Relaxation rate of a birth–death process with pairwise autocatalysis

A count n = 0, 1, 2, … rises by one at rate b(n) = 16 + 0.2n(n − 1) (inflow + pairwise autocatalysis) and falls by one at rate d(n) = 0.5n(n + 3) + 4n/(n² + 9) (recombination with an excess partner + substrate-inhibited removal). Bound the generator's gap Δ, with no cut-off on n.

Bounds are rounded outwards (lower ones down, upper ones up), and the constant B in Hardy's inequality is rounded up. Percentages come from the printed bounds.

For any observable f, the differences f(n+1) − f(n) decay under a tridiagonal matrix whose row n is −d(n), a(n) = b(n) + d(n+1), −b(n+1). Constants drop out, so its lowest level is Δ. A positive trial vector with successive ratios v(n) gives Chen's Barta-type bound Δ ≥ inf κ(n), κ = a(n) − d(n)/v(n−1) − b(n+1)v(n).
With v = 1, κ = (3n⁵ + 16n⁴ + 77n³ + 224n² + 430n + 1080)/[5(n² + 9)(n² + 2n + 10)], and runs 2.4, 183/65, 3.25, 283/75, 4.35, 4.95, …. Its least value is at n = 0, so Δ ≥ 12/5.

From π(n+1)/π(n) = b(n)/d(n+1), the equilibrium π runs 0.0054, 0.036, 0.102, 0.173, 0.203, 0.182, 0.132, 0.082, 0.045, 0.022, 0.010, 0.0046, …, with median 4. Hardy's inequality gives Δ ≥ 1/(4B), where B is the largest product of a tail's probability and the resistance Σ1/(πb) between it and the median. From the unrounded π, the largest on each side are 0.143 × 0.934 for n ≤ 2 and 0.299 × 0.543 for n ≥ 6. So Δ ≥ 1/(4 × 0.163) ≥ 1.53.

To force κ ≥ x, take p(n) = b(n+1)v(n) from the pivots p(n) = a(n) − x − b(n)d(n)/p(n−1). Long values of b, d and a are shown to five digits, but used unrounded:
n | b | d | a | p at x = 4.6, rounded down | at 4.7, up
0 | 16 | 0 | 18.4 | 13.8 | 13.7
1 | 16 | 2.4 | 281/13 | 14.23 | 14.12
2 | 16.4 | 73/13 | 391/15 | 14.99 | 14.85
3 | 17.2 | 29/3 | 31.84 | 16.14 | 15.95
4 | 18.4 | 14.64 | 3314/85 | 17.69 | 17.4
5 | 20 | 350/17 | 713/15 | 19.65 | 19.17
6 | 22 | 413/15 | 1667/29 | 22.05 | 21.19
7 | 24.4 | 1029/29 | 68.838 | 24.97 | 23.29
8 | 27.2 | 3244/73 | 81.6 | 28.59 | 25.01
9 | 30.4 | 54.4 | 95.767 | 33.32 | 24.95
10 | 34 | 7125/109 | 7237/65 | 40.03 | 17.57
11 | 38 | 5027/65 | 6544/51 | – | −43.65
As p(10) ≥ b(11), continue with v = 1. Then κ(11 + j) − 4.6 ≥ (3j⁵ + 158j⁴ + 3353j³ + 35658j² + 188930j + 395340)/[5(j² + 24j + 153)(j² + 22j + 130)] ≥ 0, so Δ ≥ 4.6. The pivot −43.65 shows that a finite block has a level at or below 4.7, so Δ ≤ 4.7.

The same two tests, with x optimized:
pivots kept | tail v | Δ ≥ | Δ ≤ | width over the best upper bound | seconds
3 | 1 | 3.10 | 10.7 | 164% | 0.2
6 | 1 | 4.10 | 6.31 | 48% | 0.2
9 | 1 | 4.549 | 4.97 | 9.1% | 0.1
11 | 1 | 4.619 | 4.726 | 2.3% | 0.1
14 | 1 | 4.6369 | 4.6466 | 0.21% | 0.1
17 | 1 | 4.63818 | 4.63885 | 0.014% | 0.2
20 | 1 | 4.63825 | 4.63830 | 0.0011% | 0.1

So 4.63825 ≤ Δ ≤ 4.63830, a width of 0.0011% of the upper bound. Hardy reaches 33% of that bound, and v = 1 reaches 52%. The test function n has ⟨b⟩/Var n ≈ 20.15/4.199, about 1.03 times that bound (uncertified).